Choosing operators to bound an observable: 4 electrons in 5 orbitals of the molecule B=C(C)F

The molecule C₂H₄BF (SMILES B=C(C)F, with its heavy atoms numbered from the left). Its heavy atoms lie in the xy plane. Bond lengths in Å: B–C2 1.39; C2–C3 1.51. We keep 4 electrons in 5 atom-centred combinations of RHF/6-31G orbitals, and freeze the other 26. They are 1 = sp(C2→C3), 2 = sp(C3→C2), 3 = pz(B), 4 = pz(C2), 5 = p(B).

Let a_p and b_p remove an up and a down electron from orbital p, and E_pq = a_p†a_q + b_p†b_q. Then H = Σ h_pq E_pq + ½ Σ (pq|rs) (E_pq E_rs − δ_qr E_ps) is defined by these rounded integrals, with h_pq = h_qp and (pq|rs) = (qp|rs) = (rs|pq). Any others are set to zero. That can drop small repulsion integrals. With that and the rounding, this H is only a model of the active space. Energies are in millihartree.
h11 = −1881, h22 = −1537, h33 = −1092, h44 = −1666, h55 = −1081, h12 = −481, h15 = −84, h25 = 8, h34 = −131
(11|11) = 838, (11|22) = 497, (11|33) = 292, (11|44) = 635, (11|55) = 292, (22|22) = 780, (22|33) = 216, (22|44) = 373, (22|55) = 217, (33|33) = 480, (33|44) = 308, (33|55) = 437, (44|44) = 641, (44|55) = 298, (55|55) = 497
(12|12) = 13, (14|14) = 75, (15|15) = 3, (24|24) = 3, (34|34) = 5, (35|35) = 26
(11|12) = 19, (11|15) = −15, (11|34) = −18, (22|12) = 16, (22|15) = −6, (22|25) = −2, (22|34) = −4, (33|34) = −2, (44|15) = −4, (44|34) = −11, (55|25) = 2, (55|34) = −3
(13|14) = −6, (14|23) = 2, (14|24) = 4, (14|35) = 3, (15|34) = 2

E₀ is the lowest energy of this finite-basis H for 4 electrons with total spin 0. ⟨H⟩ is linear in the moments γ_pq = ⟨E_pq⟩ and Γ(pq|rs) = ⟨E_pq E_rs⟩ − δ_qr γ_ps, the spin-free one- and two-electron reduced density matrices (RDMs). As H is real, we can take the state to be real, with γ_pq = γ_qp and Γ(pq|rs) = Γ(rs|pq) = Γ(qp|sr). Minimizing ⟨H⟩ over all values of the moments that meet a chosen set of necessary conditions is a semidefinite program, and gives a lower bound (the variational 2-RDM method, or bootstrap).

Our operators are the excitations E_pq, the triplet excitations M_pq = √6 b_p†a_q, the singlet pairs S_pq = b_q a_p + b_p a_q, the triplet pairs T_pq = √6 a_q a_p, the hole pairs S† and T†, and c_p = √2 a_p and c†. The square roots only clear fractions. Averaging a state over all directions of its spin leaves γ and Γ unchanged, so we always do so, for trial states too. Then γ and Γ determine the averages of our operators' products. Normal ordering gives
⟨E_pq†E_rs⟩ = δ_pr γ_qs + Γ(qp|rs)
⟨M_pq†M_rs⟩ = 3δ_pr γ_qs − Γ(qp|rs) − 2Γ(qs|rp)
⟨S_pq†S_rs⟩ = Γ(pr|qs) + Γ(ps|qr)
⟨T_pq†T_rs⟩ = Γ(pr|qs) − Γ(ps|qr)
For holes, add 2δ_pq w_rs + 2δ_rs w_pq − δ_ps w_rq − δ_rq w_ps to each Γ(pq|rs), where w = δ − γ.

The N-representability conditions that we impose are:
- Sum rules, two for the number of electrons and one for the total spin: Σ γ_pp = 4, Σ_r Γ(pq|rr) = 3γ_pq and Σ_r Γ(pr|rq) = 0.
- Box bounds: 0 ≤ γ_pp ≤ 2, 0 ≤ Γ(pp|qq) ≤ 4, and any other γ is within ±1 and Γ within ±2.
- ⟨A†A⟩ ≥ 0 for each single operator A above.
- The square O†O has ⟨O†O⟩ ≥ 0 for every real combination O of the operators in a chosen basis, so that their moment matrix ⟨A†B⟩ is positive semidefinite. It has a block for each type of operator, and the constant 1 counts as type E. Complete blocks give the P (S, T), Q (S†, T†) and G (E, M) conditions.

This H is small enough to diagonalize, so we do that first. To make a trial state, we take the main kets of the exact lowest state, and optimize and round their amplitudes. This trial state, which we don't normalize, gives an upper bound. In its kets, pq creates the singlet pair a_p†b_q† + a_q†b_p†, and pp creates a_p†b_p†.
ψ = 100|12 34⟩ + 85|11 34⟩ + 79|22 34⟩ + 74|12 44⟩ + 66|22 44⟩ + 59|11 44⟩ + 59|12 33⟩ + 58|11 33⟩ + 43|22 33⟩ + 14|25 44⟩ + 13|25 34⟩ + 12|15 34⟩ + 12|15 44⟩ + 6|14 23⟩ + 6|15 33⟩ + 5|25 33⟩ − 3|33 44⟩ − |12 55⟩
Its energy is U ≈ −4895.463, and its correlation energy, counted from the determinant of its most occupied natural orbitals, is 41. The orbitals hold 1.02, 0.96, 0.93, 1.07 and 0.02 electrons. By the gap we mean U minus the lower bound, and by a gain or loss a rise or fall of the lower bound. We also solve with complete blocks beforehand, and use that bound and E₀ to judge our progress and decide when to stop.

We want to bound X = γ33 − Γ(33|33) in the lowest state with this number and spin. It is the probability that orbital 3 holds exactly one electron, and is 0.675 in ψ. That lowest state has ⟨H⟩ ≤ U, so we add that to the conditions, and find the least and the greatest X that they allow. We start from 47 operators, add 2 by a greedy search for the energy's bound, and drop 10 that add little to it. That gives this basis:
Block E: 1, E11, E12, E15, E21, E22, E25, E33, E34, E43, E44
Block M: M11, M12, M21, M22, M33, M34, M43, M44
Block S: S11, S12, S22, S33, S34, S44, S55
Block S†: S11†, S12†, S22†, S34†, S44†
Block T: T12, T34
Block c: c1, c2, c5
Block c†: c1†, c2†, c5†

We first find the interval that complete blocks allow, so that we can stop if ours gets nearly as narrow. At each step we look for single operators or groups of up to three that would rule out the solution at either end, and shortlist them by cheap estimates that use ψ. We try each candidate by solving for both ends again, and keep the one that narrows the interval most per operator. Those that we show or work through are picked afterwards: the winner, the best for each end and for the energy, and a sample that favours the better ones. We give each with the lowest eigenvalue that its block would have at each end's solution, and with what it would gain for the energy's own lower bound. The ends are rounded outwards, and their rises and falls follow from the rounded ends. Choices are made before rounding, and ties or very near ties are broken arbitrarily. Gains, losses and computed bounds follow from the rounded gaps, so a very small gain or loss shows as zero. Moments, matrix entries, weights and other diagnostics are each rounded from unrounded values, so they can disagree in the last digits, or show as zero when small. Numbers are computed in floating point unless they are called proved. Proved bounds are also rounded outwards, and the proof rounds U up. By the minimizer we mean the optimal moments, taken near their analytic centre if they aren't unique.

Step 1. Now 0.295 ≤ X ≤ 0.870, and the gap is 42.6. We try 19 candidates, and show 10.
The solution with the least X has Γ(14|53) = −2 (0.00 in ψ; coefficient 6 in ⟨H⟩, counting every term with this moment), γ33 = 0.53, γ55 = 0.44, Γ(11|33) = 0.61, Γ(13|31) = −0.22, Γ(13|54) = 0, Γ(44|55) = 0.42 and Γ(45|54) = 0.42. For O = M45 − 0.9 M13,
⟨O†O⟩ = [3γ55 − 2Γ(44|55) − Γ(45|54)] + 0.81[3γ33 − 2Γ(11|33) − Γ(13|31)] + 1.8[Γ(13|54) + 2Γ(14|53)] = 0.06 + 0.48 − 7.20 = −6.66, against 1.1 in ψ.
add | eigenvalue at the least X | at the greatest | rise of the least X | fall of the greatest | gain for the energy
E14, E35, E41 | −2.5 | −2.7 | 0.119 | 0.065 | 22.7
E51 | −0.18 | −0.026 | 0.096 | 0.013 | 9.5
E52 | −0.074 | −0.020 | 0.017 | 0.009 | 6.1
M13, M45 | −3.7 | −3.4 | 0.027 | 0.011 | 5.1
M15 | −3.4 | −3.8 | 0.055 | 0.039 | 13.2
M25 | −1.0 | −0.20 | 0.016 | 0.001 | 0.2
M51 | −2.0 | −2.6 | 0.065 | 0.032 | 13.4
S15 | −1.8 | −1.5 | 0.022 | 0.004 | 1.7
S25† | −0.067 | −0.11 | 0.001 | 0.006 | 1.9
T15 | −1.8 | −2.0 | 0.013 | 0.001 | 0.1
We keep E51, which moves an electron from sp(C2→C3) to p(B).

Step 2. Now 0.391 ≤ X ≤ 0.857, and the gap is 33.1. We try 17 candidates, and show 4.
The solution with the greatest X has Γ(14|35) = −2 (−0.08 in ψ; coefficient 6 in ⟨H⟩), γ33 = 0.97, γ55 = 0.03, Γ(11|55) = 0.02, Γ(15|34) = 0.15, Γ(15|51) = 0.01, Γ(33|44) = 0.85 and Γ(34|43) = 0.85. For O = M15 − M43,
⟨O†O⟩ = [3γ55 − 2Γ(11|55) − Γ(15|51)] + [3γ33 − 2Γ(33|44) − Γ(34|43)] + 2[2Γ(14|35) + Γ(15|34)] = 0.04 + 0.36 − 7.70 = −7.30, against 0.80 in ψ.
add | at the least | at the greatest | rise | fall | energy
E35, E41 | −1.7 | −1.8 | 0.053 | 0.033 | 11.3
E52 | −0.26 | −0.036 | 0.031 | 0.002 | 1.8
M15 | −3.5 | −3.8 | 0.058 | 0.034 | 11.7
S15 | −1.7 | −1.5 | 0.007 | 0.001 | 0.8
We keep M15, which moves an electron from p(B) to sp(C2→C3) and flips its spin.

Step 3. Now 0.449 ≤ X ≤ 0.823, and the gap is 21.43. We try 17 candidates, and show 6.
The solution with the least X has Γ(22|25) = 0.14 (0.07 in ψ; coefficient −4 in ⟨H⟩) and Γ(12|51) = 0.17 (0.07 in ψ; coefficient 0 in ⟨H⟩). For A = M11, B = M22 and C = M52,
⟨A†A⟩ = 3γ11 − 3Γ(11|11) = 1.73
⟨A†B⟩ = −Γ(11|22) − 2Γ(12|21) = −1.72, ⟨B†B⟩ = 3γ22 − 3Γ(22|22) = 1.72
⟨A†C⟩ = −Γ(11|25) − 2Γ(12|51) = −0.34, ⟨B†C⟩ = −3Γ(22|25) = −0.41, ⟨C†C⟩ = 3γ22 − 2Γ(22|55) − Γ(25|52) = 2.66
So O = A + B + 0.3C has ⟨O†O⟩ = −0.20, against 0.080 in ψ.
add | at the least | at the greatest | rise | fall | energy
E14, E35 | −1.7 | −1.8 | 0.065 | 0.049 | 11.23
M13, M45 | −3.6 | −3.4 | 0.033 | 0.021 | 5.45
M51 | −0.32 | −0.046 | 0.038 | 0.004 | 1.90
M52 | −0.17 | −0.038 | 0.036 | 0.002 | 1.71
S15† | −1.2 | −0.92 | 0.000 | 0.000 | 0.00
S33† | −0.20 | −0.050 | 0.001 | 0.001 | 0.19
We keep E14 and E35.

Step 4. Now 0.514 ≤ X ≤ 0.774, and the gap is 10.20. We try 22 candidates, and show 7.
The solution with the least X has γ33 = 0.82 (0.93 in ψ) and Γ(44|44) = 0.50 (0.40 in ψ). For A = M43, B = M44 and C = M51,
⟨A†A⟩ = 3γ33 − 2Γ(33|44) − Γ(34|43) = 0.93
⟨A†B⟩ = 3γ34 − 3Γ(34|44) = 1.243, ⟨B†B⟩ = 3γ44 − 3Γ(44|44) = 1.76
⟨A†C⟩ = −2Γ(13|45) − Γ(15|43) = −0.33, ⟨B†C⟩ = −2Γ(14|45) − Γ(15|44) = 0.45, ⟨C†C⟩ = 3γ11 − 2Γ(11|55) − Γ(15|51) = 2.90
So O = A − 0.7B + 0.2C has ⟨O†O⟩ = −0.090, against 0.15 in ψ.
add | at the least | at the greatest | rise | fall | energy
E52 | −0.16 | −0.041 | 0.030 | 0.003 | 1.68
E54 | −0.046 | −0.0044 | 0.002 | 0.000 | 0.15
M51 | −0.24 | −0.063 | 0.038 | 0.007 | 2.09
M52 | −0.14 | −0.041 | 0.038 | 0.004 | 1.94
S14†, S24† | −0.037 | −0.019 | 0.013 | 0.002 | 0.89
S33† | −0.18 | −0.068 | 0.002 | 0.000 | 0.20
T12†, T15† | −0.039 | −0.0041 | 0.017 | 0.000 | 0.76
We keep M51, which moves an electron from sp(C2→C3) to p(B) and flips its spin.

Step 5. Now 0.552 ≤ X ≤ 0.767, and the gap is 8.11. We try 23 candidates, and show 8.
The solution with the least X has Γ(15|44) = 0.26 (0.16 in ψ; coefficient −8 in ⟨H⟩) and Γ(34|43) = 0.55 (0.67 in ψ; coefficient 5 in ⟨H⟩). For A = E51, B = E52, C = E43 and D = E44,
⟨A†A⟩ = γ11 + Γ(15|51) = 1.018
⟨A†B⟩ = γ12 + Γ(15|52) = 0.974, ⟨B†B⟩ = γ22 + Γ(25|52) = 0.96
⟨A†C⟩ = Γ(15|43) = 0.071, ⟨B†C⟩ = Γ(25|43) = 0.147, ⟨C†C⟩ = γ33 + Γ(34|43) = 1.42
⟨A†D⟩ = Γ(15|44) = 0.256, ⟨B†D⟩ = Γ(25|44) = 0.195, ⟨C†D⟩ = γ34 + Γ(34|44) = 1.488, ⟨D†D⟩ = γ44 + Γ(44|44) = 1.66
So O = A − 0.9B + 0.8C − 0.8D has ⟨O†O⟩ = −0.12, against 0.15 in ψ.
add | at the least | at the greatest | rise | fall | energy
E23 | −0.10 | −0.065 | 0.000 | 0.000 | 0.10
E24 | −0.083 | −0.045 | 0.000 | 0.000 | 0.00
E31 | −0.029 | −0.011 | 0.003 | 0.001 | 0.27
E32 | −0.013 | −0.012 | 0.000 | 0.000 | 0.00
E41 | −0.047 | −0.018 | 0.004 | 0.002 | 0.47
E52 | −0.079 | −0.021 | 0.007 | 0.001 | 0.68
M25 | −0.21 | −0.17 | 0.005 | 0.001 | 0.49
S33† | −0.30 | −0.12 | 0.001 | 0.000 | 0.05
We keep E52, which moves an electron from sp(C3→C2) to p(B).

Step 6. Now 0.559 ≤ X ≤ 0.766, and the gap is 7.43. We try 22 candidates, and show 5.
The solution with the least X has Γ(14|53) = −0.145 (0.00 in ψ; coefficient 6 in ⟨H⟩), γ11 = 1.01, γ44 = 1.11, γ55 = 0.049, Γ(14|14) = −0.06, Γ(14|35) = −0.113, Γ(14|41) = −0.63 and Γ(35|53) = −0.005. For O = E35 + 0.3 E14 + 0.3 E41,
⟨O†O⟩ = [γ55 + Γ(35|53)] + 0.09[γ44 + Γ(14|41)] + 0.09[γ11 + Γ(14|41)] + 0.6Γ(14|53) + 0.6Γ(14|35) + 0.18Γ(14|14) = 0.044 + 0.043 + 0.034 − 0.087 − 0.068 − 0.011 = −0.045, against 0.054 in ψ.
add | at the least | at the greatest | rise | fall | energy
E41 | −0.038 | −0.016 | 0.003 | 0.003 | 0.37
E53 | −0.0055 | −0.00061 | 0.001 | 0.001 | 0.03
M52 | −0.18 | −0.10 | 0.004 | 0.001 | 0.17
S13, S23 | −0.018 | −0.0052 | 0.009 | 0.001 | 0.43
T25 | −0.0018 | −0.00053 | 0.001 | 0.000 | 0.03
We keep E41, which moves an electron from sp(C2→C3) to pz(C2).

Step 7. Now 0.562 ≤ X ≤ 0.763, and the gap is 7.06. We try 23 candidates, and show 6.
The solution with the least X has Γ(22|33) = 0.795 (0.87 in ψ), Γ(23|32) = −0.497 (−0.469 in ψ; coefficient 0 in ⟨H⟩), Γ(13|32) = −0.435 (−0.453 in ψ; coefficient 0 in ⟨H⟩), Γ(11|33) = 0.938, Γ(12|33) = 0.866 and Γ(13|31) = −0.369. For O = S23 − 0.7 S13,
⟨O†O⟩ = [Γ(22|33) + Γ(23|32)] + 0.49[Γ(11|33) + Γ(13|31)] − 1.4[Γ(12|33) + Γ(13|32)] = 0.298 + 0.279 − 0.603 = −0.026, against 0.025 in ψ.
add | at the least | at the greatest | rise | fall | energy
E23 | −0.053 | −0.018 | 0.000 | 0.000 | 0.00
E42 | −0.059 | −0.045 | 0.000 | 0.000 | 0.00
M25 | −0.20 | −0.17 | 0.001 | 0.000 | 0.12
M52 | −0.13 | −0.10 | 0.004 | 0.000 | 0.18
S13, S23 | −0.019 | −0.0074 | 0.009 | 0.001 | 0.53
T15 | −0.082 | −0.028 | 0.002 | 0.001 | 0.20
We keep S13 and S23.

Step 8. Now 0.571 ≤ X ≤ 0.762, and the gap is 6.53. We try 25 candidates, and show 9.
The solution with the least X has Γ(15|22) = 0.099 (0.079 in ψ; coefficient −12 in ⟨H⟩). For A = T12 and B = T25,
⟨A†A⟩ = Γ(11|22) − Γ(12|21) = 0
⟨A†B⟩ = Γ(12|25) − Γ(15|22) = −0.0091, ⟨B†B⟩ = Γ(22|55) − Γ(25|52) = 0.026
So O = A + 0.3B has ⟨O†O⟩ = −0.0031, against 0.0022 in ψ.
add | at the least | at the greatest | rise | fall | energy
E23, E42, E53 | −0.091 | −0.046 | 0.001 | 0.002 | 0.15
E31, E32 | −0.030 | −0.037 | 0.001 | 0.002 | 0.22
M13, M42, M45 | −0.022 | −0.0010 | 0.000 | 0.000 | 0.00
M52 | −0.11 | −0.11 | 0.000 | 0.001 | 0.10
S15† | −0.031 | −0.015 | 0.000 | 0.000 | 0.00
S33† | −0.083 | −0.066 | 0.000 | 0.001 | 0.09
S55† | −0.0030 | −0.00060 | 0.000 | 0.000 | 0.03
T15 | −0.077 | −0.020 | 0.001 | 0.001 | 0.16
T25 | −0.0028 | −0.00059 | 0.000 | 0.000 | 0.02
We keep T15, which takes a triplet pair from sp(C2→C3) and p(B).

Step 9. Now 0.572 ≤ X ≤ 0.761, and the gap is 6.37. We try 25 candidates, and show 12.
The solution with the least X has Γ(13|54) = −0.08 (0.00 in ψ; coefficient 0 in ⟨H⟩), Γ(14|53) = −0.08 (0.00 in ψ; coefficient 6 in ⟨H⟩), Γ(34|44) = 0.543 (0.517 in ψ; coefficient −22 in ⟨H⟩), Γ(11|55) = 0.03, Γ(14|54) = 0, Γ(15|51) = 0.00, Γ(33|44) = 0.57, Γ(34|43) = 0.57 and Γ(44|44) = 0.52. For O = S15 + 0.8 S34 − 0.8 S44,
⟨O†O⟩ = [Γ(11|55) + Γ(15|51)] + 0.64[Γ(33|44) + Γ(34|43)] + 1.28Γ(44|44) + 1.6[Γ(13|54) + Γ(14|53)] − 3.2Γ(14|54) − 2.56Γ(34|44) = 0.03 + 0.73 + 0.67 − 0.26 + 0.00 − 1.39 = −0.22, against 0.073 in ψ.
add | at the least | at the greatest | rise | fall | energy
E23 | −0.057 | −0.020 | 0.001 | 0.000 | 0.08
E23, E32 | −0.075 | −0.062 | 0.002 | 0.001 | 0.31
E31, E32 | −0.027 | −0.038 | 0.002 | 0.002 | 0.25
E54 | −0.0038 | −0.0010 | 0.000 | 0.000 | 0.00
M13, M14, M45 | −0.17 | 0 | 0.000 | 0.000 | 0.00
M52 | −0.12 | −0.11 | 0.002 | 0.001 | 0.13
S14 | −0.0088 | −0.010 | 0.000 | 0.001 | 0.13
S15 | −0.12 | −0.035 | 0.003 | 0.001 | 0.14
S15† | −0.044 | −0.020 | 0.000 | 0.000 | 0.01
S25† | −0.017 | −0.015 | 0.000 | 0.000 | 0.00
T25 | −0.00035 | −0.00047 | 0.000 | 0.000 | 0.01
T35, T45 | −0.0031 | 0 | 0.000 | 0.000 | 0.00
We keep S15, which takes a singlet pair from sp(C2→C3) and p(B).

Step 10. Now 0.575 ≤ X ≤ 0.760, and the gap is 6.23. We try 24 candidates, and show 8.
The solution with the least X has γ44 = 1.105 (1.073 in ψ) and γ34 = 0.955 (0.927 in ψ; coefficient −262 in ⟨H⟩). For A = S44†, B = S34†, C = S11† and D = S15†,
⟨A†A⟩ = 4 − 4γ44 + 2Γ(44|44) = 0.6132
⟨A†B⟩ = −2γ34 + 2Γ(34|44) = −0.8259, ⟨B†B⟩ = 2 − γ33 − γ44 + Γ(33|44) + Γ(34|43) = 1.168
⟨A†C⟩ = 2Γ(14|14) = −0.089, ⟨B†C⟩ = 2Γ(13|14) = −0.005, ⟨C†C⟩ = 4 − 4γ11 + 2Γ(11|11) = 0.81
⟨A†D⟩ = 2Γ(14|54) = −0.093, ⟨B†D⟩ = Γ(13|54) + Γ(14|53) = −0.088, ⟨C†D⟩ = −2γ15 + 2Γ(11|15) = −0.19, ⟨D†D⟩ = 2 − γ11 − γ55 + Γ(11|55) + Γ(15|51) = 0.98
So O = A + 0.7B + 0.2C + 0.2D has ⟨O†O⟩ = −0.013, against 0.074 in ψ.
add | at the least | at the greatest | rise | fall | energy
E13 | −0.0031 | −0.00018 | 0.000 | 0.000 | 0.01
E23, E32 | −0.039 | −0.060 | 0.001 | 0.001 | 0.35
E31 | −0.0035 | −0.000020 | 0.000 | 0.000 | 0.01
E32 | −0.036 | −0.026 | 0.001 | 0.000 | 0.24
M25 | −0.20 | −0.18 | 0.000 | 0.000 | 0.03
S14 | −0.011 | −0.013 | 0.000 | 0.001 | 0.19
S15† | −0.055 | −0.018 | 0.004 | 0.002 | 0.36
S15†, S25†, S55† | −0.10 | −0.022 | 0.005 | 0.002 | 0.42
We keep S15†, which puts a singlet pair into sp(C2→C3) and p(B).

Step 11. Now 0.579 ≤ X ≤ 0.758, and the gap is 5.87. We try 24 candidates, and show 8.
The solution with the least X has Γ(22|33) = 0.81 (0.87 in ψ) and Γ(13|32) = −0.427 (−0.453 in ψ; coefficient 0 in ⟨H⟩). For A = S23, B = S13 and C = S24,
⟨A†A⟩ = Γ(22|33) + Γ(23|32) = 0.3317
⟨A†B⟩ = Γ(12|33) + Γ(13|32) = 0.4275, ⟨B†B⟩ = Γ(11|33) + Γ(13|31) = 0.551
⟨A†C⟩ = Γ(22|34) + Γ(23|42) = 0.4518, ⟨B†C⟩ = Γ(12|34) + Γ(14|32) = 0.569, ⟨C†C⟩ = Γ(22|44) + Γ(24|42) = 0.628
So O = A − 0.5B − 0.26C has ⟨O†O⟩ = −0.0026, against 0.017 in ψ.
add | at the least | at the greatest | rise | fall | energy
E32 | −0.034 | −0.026 | 0.002 | 0.000 | 0.22
E23 | −0.034 | −0.022 | 0.002 | 0.000 | 0.14
E31, E32 | −0.035 | −0.041 | 0.003 | 0.002 | 0.31
E32, E45 | −0.061 | −0.058 | 0.002 | 0.000 | 0.22
S24 | −0.0019 | −0.00027 | 0.001 | 0.000 | 0.00
S45 | −0.079 | −0.070 | 0.000 | 0.000 | 0.00
S33† | −0.094 | −0.046 | 0.001 | 0.000 | 0.00
T13, T24 | −0.050 | 0 | 0.001 | 0.000 | 0.05
We keep E32, which moves an electron from sp(C3→C2) to pz(B).

Step 12. Now 0.581 ≤ X ≤ 0.758, and the gap is 5.65. We try 24 candidates, and show 6.
The solution with the least X has Γ(22|33) = 0.81 (0.87 in ψ) and Γ(13|32) = −0.428 (−0.453 in ψ; coefficient 0 in ⟨H⟩). For A = S23, B = S13 and C = S24,
⟨A†A⟩ = Γ(22|33) + Γ(23|32) = 0.335
⟨A†B⟩ = Γ(12|33) + Γ(13|32) = 0.429, ⟨B†B⟩ = Γ(11|33) + Γ(13|31) = 0.550
⟨A†C⟩ = Γ(22|34) + Γ(23|42) = 0.450, ⟨B†C⟩ = Γ(12|34) + Γ(14|32) = 0.540, ⟨C†C⟩ = Γ(22|44) + Γ(24|42) = 0.62
So O = A − 0.5B − 0.3C has ⟨O†O⟩ = −0.0087, against 0.014 in ψ.
add | at the least | at the greatest | rise | fall | energy
E13 | −0.016 | −0.00052 | 0.000 | 0.000 | 0.01
S24 | −0.0067 | −0.00019 | 0.003 | 0.000 | 0.24
E31 | −0.0028 | −0.020 | 0.001 | 0.002 | 0.09
E42 | −0.048 | −0.042 | 0.000 | 0.002 | 0.13
M35, M42 | −0.018 | −0.021 | 0.000 | 0.000 | 0.00
T24, T45 | −0.0055 | −0.0027 | 0.001 | 0.001 | 0.07
We keep S24, which takes a singlet pair from sp(C3→C2) and pz(C2).

Step 13. Now 0.584 ≤ X ≤ 0.758, and the gap is 5.41. We try 24 candidates, and show 10.
The solution with the least X has Γ(14|41) = −0.61 (−0.56 in ψ; coefficient 75 in ⟨H⟩) and Γ(12|44) = 1.070 (1.043 in ψ; coefficient 0 in ⟨H⟩). For A = S14, B = S24 and C = S13,
⟨A†A⟩ = Γ(11|44) + Γ(14|41) = 0.4607
⟨A†B⟩ = Γ(12|44) + Γ(14|42) = 0.5301, ⟨B†B⟩ = Γ(22|44) + Γ(24|42) = 0.616
⟨A†C⟩ = Γ(11|34) + Γ(13|41) = 0.4933, ⟨B†C⟩ = Γ(12|34) + Γ(14|32) = 0.547, ⟨C†C⟩ = Γ(11|33) + Γ(13|31) = 0.541
So O = A − 0.5B − 0.4C has ⟨O†O⟩ = −0.0047, against 0.017 in ψ.
add | at the least | at the greatest | rise | fall | energy
E13, E23, E53 | −0.069 | −0.051 | 0.004 | 0.006 | 0.52
S14 | −0.0058 | −0.014 | 0.001 | 0.003 | 0.20
E23 | −0.041 | −0.032 | 0.002 | 0.002 | 0.33
E42 | −0.050 | −0.042 | 0.000 | 0.004 | 0.24
E45 | −0.039 | −0.046 | 0.000 | 0.000 | 0.00
M52 | −0.12 | −0.11 | 0.003 | 0.001 | 0.09
S45 | −0.088 | −0.072 | 0.000 | 0.000 | 0.00
S33† | −0.15 | −0.042 | 0.001 | 0.000 | 0.03
T13, T24, T35 | −0.046 | −0.026 | 0.000 | 0.000 | 0.00
T25 | −0.00019 | −0.00049 | 0.000 | 0.000 | 0.02
We keep S14, which takes a singlet pair from sp(C2→C3) and pz(C2).

Step 14. Now 0.585 ≤ X ≤ 0.755, and the gap is 5.21. We try 23 candidates, and show 6.
The solution with the greatest X has Γ(23|45) = 0 (−0.05 in ψ; coefficient 0 in ⟨H⟩) and Γ(15|43) = 0.080 (0.109 in ψ; coefficient 4 in ⟨H⟩). For A = S35, B = S24 and C = S14,
⟨A†A⟩ = Γ(33|55) + Γ(35|53) = 0
⟨A†B⟩ = Γ(23|45) + Γ(25|43) = 0.103, ⟨B†B⟩ = Γ(22|44) + Γ(24|42) = 0.60
⟨A†C⟩ = Γ(13|45) + Γ(15|43) = 0.02, ⟨B†C⟩ = Γ(12|44) + Γ(14|42) = 0.51, ⟨C†C⟩ = Γ(11|44) + Γ(14|41) = 0.43
So O = A − 0.7B + 0.6C has ⟨O†O⟩ = −0.10, against 0.009 in ψ.
add | at the least | at the greatest | rise | fall | energy
E13 | −0.023 | −0.00032 | 0.001 | 0.000 | 0.01
S35 | −0.056 | −0.054 | 0.003 | 0.001 | 0.18
E42 | −0.051 | −0.038 | 0.000 | 0.004 | 0.44
M52 | −0.12 | −0.11 | 0.003 | 0.001 | 0.08
S25† | −0.033 | −0.0028 | 0.000 | 0.000 | 0.00
T35, T45 | −0.0045 | −0.0047 | 0.000 | 0.000 | 0.03
We keep S35, which takes a singlet pair from pz(B) and p(B).

Step 15. Now 0.588 ≤ X ≤ 0.754, and the gap is 5.03. We try 23 candidates, and show 8.
The solution with the greatest X has Γ(23|32) = −0.523 (−0.47 in ψ; coefficient 0 in ⟨H⟩), Γ(13|41) = −0.429 (−0.47 in ψ; coefficient −12 in ⟨H⟩), γ11 = 1.018, γ12 = 0.970, γ22 = 0.961, Γ(13|31) = −0.411, Γ(13|32) = −0.461, Γ(14|32) = −0.417 and Γ(14|41) = −0.604. For O = E32 − 0.5 E31 + 0.5 E41,
⟨O†O⟩ = [γ22 + Γ(23|32)] + 0.25[γ11 + Γ(13|31)] + 0.25[γ11 + Γ(14|41)] − [γ12 + Γ(13|32)] + Γ(14|32) − 0.5Γ(13|41) = 0.4380 + 0.1518 + 0.1035 − 0.5090 − 0.4170 + 0.2145 = −0.0182, against 0.011 in ψ.
add | at the least | at the greatest | rise | fall | energy
E23 | −0.035 | −0.018 | 0.003 | 0.001 | 0.44
E31 | −0.0015 | −0.015 | 0.001 | 0.005 | 0.47
E42 | −0.052 | −0.040 | 0.001 | 0.004 | 0.48
E45 | −0.0061 | −0.0022 | 0.001 | 0.000 | 0.03
E53 | −0.00059 | 0 | 0.000 | 0.000 | 0.00
S45 | −0.079 | −0.060 | 0.002 | 0.002 | 0.15
S13†, S23†, S35† | 0 | −0.00044 | 0.000 | 0.000 | 0.00
S55† | −0.0033 | −0.0012 | 0.001 | 0.001 | 0.05
We keep E31, which moves an electron from sp(C2→C3) to pz(B).

Step 16. Now 0.589 ≤ X ≤ 0.749, and the gap is 4.56. We try 22 candidates, and show 6.
The solution with the least X has Γ(24|35) = 0 (−0.07 in ψ; coefficient 0 in ⟨H⟩). For A = E35, B = E41 and C = E42,
⟨A†A⟩ = γ55 + Γ(35|53) = 0.03
⟨A†B⟩ = Γ(14|35) = −0.090, ⟨B†B⟩ = γ11 + Γ(14|41) = 0.42
⟨A†C⟩ = Γ(24|35) = 0, ⟨B†C⟩ = γ12 + Γ(14|42) = 0.43, ⟨C†C⟩ = γ22 + Γ(24|42) = 0.47
So O = A + 0.9B − 0.7C has ⟨O†O⟩ = −0.10, against 0.006 in ψ.
add | at the least | at the greatest | rise | fall | energy
E23 | −0.033 | −0.014 | 0.003 | 0.003 | 0.52
E42 | −0.054 | −0.045 | 0.000 | 0.002 | 0.16
M52 | −0.063 | −0.072 | 0.003 | 0.001 | 0.14
S45 | −0.079 | −0.066 | 0.002 | 0.000 | 0.17
T13, T45 | −0.0082 | −0.00030 | 0.000 | 0.000 | 0.02
T24, T45 | −0.0061 | −0.00071 | 0.001 | 0.000 | 0.02
We keep E23, which moves an electron from pz(B) to sp(C3→C2).

Step 17. Now 0.592 ≤ X ≤ 0.746, and the gap is 4.04. We try 20 candidates, and show 8.
The solution with the least X has Γ(24|35) = 0 (−0.07 in ψ; coefficient 0 in ⟨H⟩). For A = E35, B = E41 and C = E42,
⟨A†A⟩ = γ55 + Γ(35|53) = 0.03
⟨A†B⟩ = Γ(14|35) = −0.092, ⟨B†B⟩ = γ11 + Γ(14|41) = 0.42
⟨A†C⟩ = Γ(24|35) = 0, ⟨B†C⟩ = γ12 + Γ(14|42) = 0.43, ⟨C†C⟩ = γ22 + Γ(24|42) = 0.47
So O = A + 0.9B − 0.7C has ⟨O†O⟩ = −0.11, against 0.006 in ψ.
add | at the least | at the greatest | rise | fall | energy
E13 | −0.012 | −0.0042 | 0.002 | 0.000 | 0.01
E42 | −0.054 | −0.046 | 0.001 | 0.002 | 0.18
E45 | −0.010 | −0.0065 | 0.001 | 0.000 | 0.01
E53 | −0.0091 | −0.0036 | 0.004 | 0.000 | 0.11
M52 | −0.071 | −0.075 | 0.002 | 0.001 | 0.08
S45 | −0.081 | −0.065 | 0.003 | 0.001 | 0.23
S55† | −0.0032 | −0.00077 | 0.001 | 0.000 | 0.03
T35, T45 | −0.0044 | −0.0021 | 0.001 | 0.000 | 0.02
We keep E53, which moves an electron from pz(B) to p(B).

Step 18. Now 0.5968 ≤ X ≤ 0.7452, and the gap is 3.93. We try 20 candidates, and show 8.
The solution with the least X has Γ(33|55) = 0.011 (0.015 in ψ) and Γ(13|35) = −0.063 (−0.057 in ψ; coefficient 0 in ⟨H⟩). For A = T35 and B = T13,
⟨A†A⟩ = Γ(33|55) − Γ(35|53) = 0.0172
⟨A†B⟩ = Γ(13|35) − Γ(15|33) = −0.172, ⟨B†B⟩ = Γ(11|33) − Γ(13|31) = 1.36
So O = A + 0.13B has ⟨O†O⟩ = −0.0045, against 0.00086 in ψ.
add | at the least | at the greatest | rise | fall | energy
E13 | −0.0082 | −0.012 | 0.0021 | 0.0036 | 0.35
E24 | −0.0045 | −0.0078 | 0.0000 | 0.0000 | 0.00
E42 | −0.053 | −0.045 | 0.0000 | 0.0018 | 0.08
M52 | −0.070 | −0.073 | 0.0026 | 0.0010 | 0.13
S25 | −0.026 | −0.0058 | 0.0014 | 0.0007 | 0.13
S25† | −0.028 | −0.00016 | 0.0000 | 0.0000 | 0.00
T13, T35 | −0.0044 | −0.00038 | 0.0020 | 0.0000 | 0.04
T14, T35, T45 | −0.013 | −0.0063 | 0.0020 | 0.0003 | 0.07
We keep E13, which moves an electron from pz(B) to sp(C2→C3).

Step 19. Now 0.5989 ≤ X ≤ 0.7416, and the gap is 3.58. We try 18 candidates, and show 5.
The solution with the least X has Γ(25|44) = 0.22 (0.16 in ψ; coefficient 0 in ⟨H⟩) and Γ(24|45) = −0.105 (−0.080 in ψ; coefficient 0 in ⟨H⟩). For A = T45 and B = T24,
⟨A†A⟩ = Γ(44|55) − Γ(45|54) = 0.0621
⟨A†B⟩ = Γ(24|45) − Γ(25|44) = −0.324, ⟨B†B⟩ = Γ(22|44) − Γ(24|42) = 1.59
So O = A + 0.2B has ⟨O†O⟩ = −0.0039, against 0.0047 in ψ.
add | at the least | at the greatest | rise | fall | energy
E24 | −0.016 | −0.0065 | 0.0065 | 0.0013 | 0.33
S45 | −0.081 | −0.064 | 0.0030 | 0.0018 | 0.25
S33† | −0.010 | −0.027 | 0.0022 | 0.0026 | 0.29
T24, T45 | −0.0038 | −0.00028 | 0.0005 | 0.0000 | 0.00
T25 | −0.00067 | −0.0015 | 0.0005 | 0.0002 | 0.02
We keep E24, which moves an electron from pz(C2) to sp(C3→C2).

Step 20. Now 0.6054 ≤ X ≤ 0.7403, and the gap is 3.25. We try 17 candidates, and show 7.
The solution with the least X has Γ(25|34) = 0.20 (0.14 in ψ; coefficient 0 in ⟨H⟩) and Γ(24|35) = −0.047 (−0.075 in ψ; coefficient 0 in ⟨H⟩). For A = S45, B = S23 and C = S24,
⟨A†A⟩ = Γ(44|55) + Γ(45|54) = 0.043
⟨A†B⟩ = Γ(24|35) + Γ(25|34) = 0.150, ⟨B†B⟩ = Γ(22|33) + Γ(23|32) = 0.38
⟨A†C⟩ = Γ(24|45) + Γ(25|44) = 0.11, ⟨B†C⟩ = Γ(22|34) + Γ(23|42) = 0.45, ⟨C†C⟩ = Γ(22|44) + Γ(24|42) = 0.58
So O = A − 0.8B + 0.4C has ⟨O†O⟩ = −0.061, against 0.031 in ψ.
add | at the least | at the greatest | rise | fall | energy
E42 | −0.017 | −0.031 | 0.0014 | 0.0013 | 0.14
E42, E54 | −0.027 | −0.031 | 0.0042 | 0.0017 | 0.21
M14, M35, M45 | −0.0085 | −0.0040 | 0.0002 | 0.0001 | 0.00
M25 | −0.085 | −0.094 | 0.0024 | 0.0016 | 0.19
S45 | −0.039 | −0.044 | 0.0049 | 0.0024 | 0.24
S25† | −0.013 | −0.0046 | 0.0000 | 0.0000 | 0.00
T24, T45 | −0.0057 | −0.0015 | 0.0012 | 0.0002 | 0.05
We keep S45, which takes a singlet pair from pz(C2) and p(B).

Step 21. Now 0.6103 ≤ X ≤ 0.7379, and the gap is 3.01. We try 18 candidates, and show 8.
add | at the least | at the greatest | rise | fall | energy
E54 | −0.0034 | −0.0031 | 0.0011 | 0.0006 | 0.07
M52 | −0.0062 | −0.0027 | 0.0015 | 0.0017 | 0.14
S25 | −0.0041 | −0.021 | 0.0010 | 0.0017 | 0.13
S33† | −0.0026 | −0.015 | 0.0005 | 0.0011 | 0.07
T13, T14, T35 | −0.010 | −0.0017 | 0.0018 | 0.0003 | 0.04
T13, T35 | −0.0015 | 0 | 0.0002 | 0.0000 | 0.00
T12†, T25†, T34† | 0.0027 | −0.00050 | 0.0000 | 0.0000 | 0.00
T15†, T25†, T34† | 0.019 | −0.0013 | 0.0000 | 0.0000 | 0.00
We keep M52, which moves an electron from sp(C3→C2) to p(B) and flips its spin.

Step 22. Now 0.6118 ≤ X ≤ 0.7362, and the gap is 2.870. We try 15 candidates, and show 11.
add | at the least | at the greatest | rise | fall | energy
E42 | −0.0012 | −0.0028 | 0.0010 | 0.0004 | 0.067
E45 | −0.0055 | −0.019 | 0.0000 | 0.0006 | 0.007
E54 | −0.0026 | −0.0025 | 0.0011 | 0.0003 | 0.066
M25 | −0.0046 | −0.0012 | 0.0005 | 0.0001 | 0.015
S25 | −0.0089 | −0.020 | 0.0003 | 0.0009 | 0.052
S25† | −0.00011 | −0.0033 | 0.0000 | 0.0000 | 0.000
S33† | −0.0036 | −0.014 | 0.0008 | 0.0009 | 0.069
T13, T14, T35 | −0.0086 | −0.0023 | 0.0023 | 0.0007 | 0.117
T13, T35 | −0.0018 | 0 | 0.0004 | 0.0000 | 0.009
T25 | −0.0049 | −0.024 | 0.0000 | 0.0001 | 0.011
T12†, T25†, T34† | 0.0017 | −0.00049 | 0.0000 | 0.0000 | 0.000
We keep S33†, which puts a singlet pair into pz(B).

We have added 24 operators. We stop here to keep the program small. A greedy search for the energy's bound, in which we allow larger groups, would have added E13, E14, E23, E24, E31, E32, E35, E41, E42, E45, E51, E52, E53, E54, M15, M25, M51, M52, S15, S33†, T13, T14, T35 and T45 instead.
basis | least X | greatest X | energy's gap
chosen for X | 0.612 | 0.736 | 2.801
chosen for the energy | 0.614 | 0.733 | 2.434
complete | 0.624 | 0.730 | 2.151

For a proof, we bound H + fX from below with our basis, where 1/|f| is about the multiplier of the energy condition at each end. The certificates, rounded to rational numbers and verified in exact arithmetic, prove that in every state with this number and spin:
⟨H⟩ + 85X ≥ −4843.40, so ⟨H⟩ ≤ −4895.46 gives X ≥ 0.612.
⟨H⟩ − 98X ≥ −4967.53, so ⟨H⟩ ≤ −4895.46 gives X ≤ 0.736.
So we have proved 0.612 ≤ X ≤ 0.736 in the lowest state of this H with this number and spin. The exact state from our earlier diagonalization has X ≈ 0.674.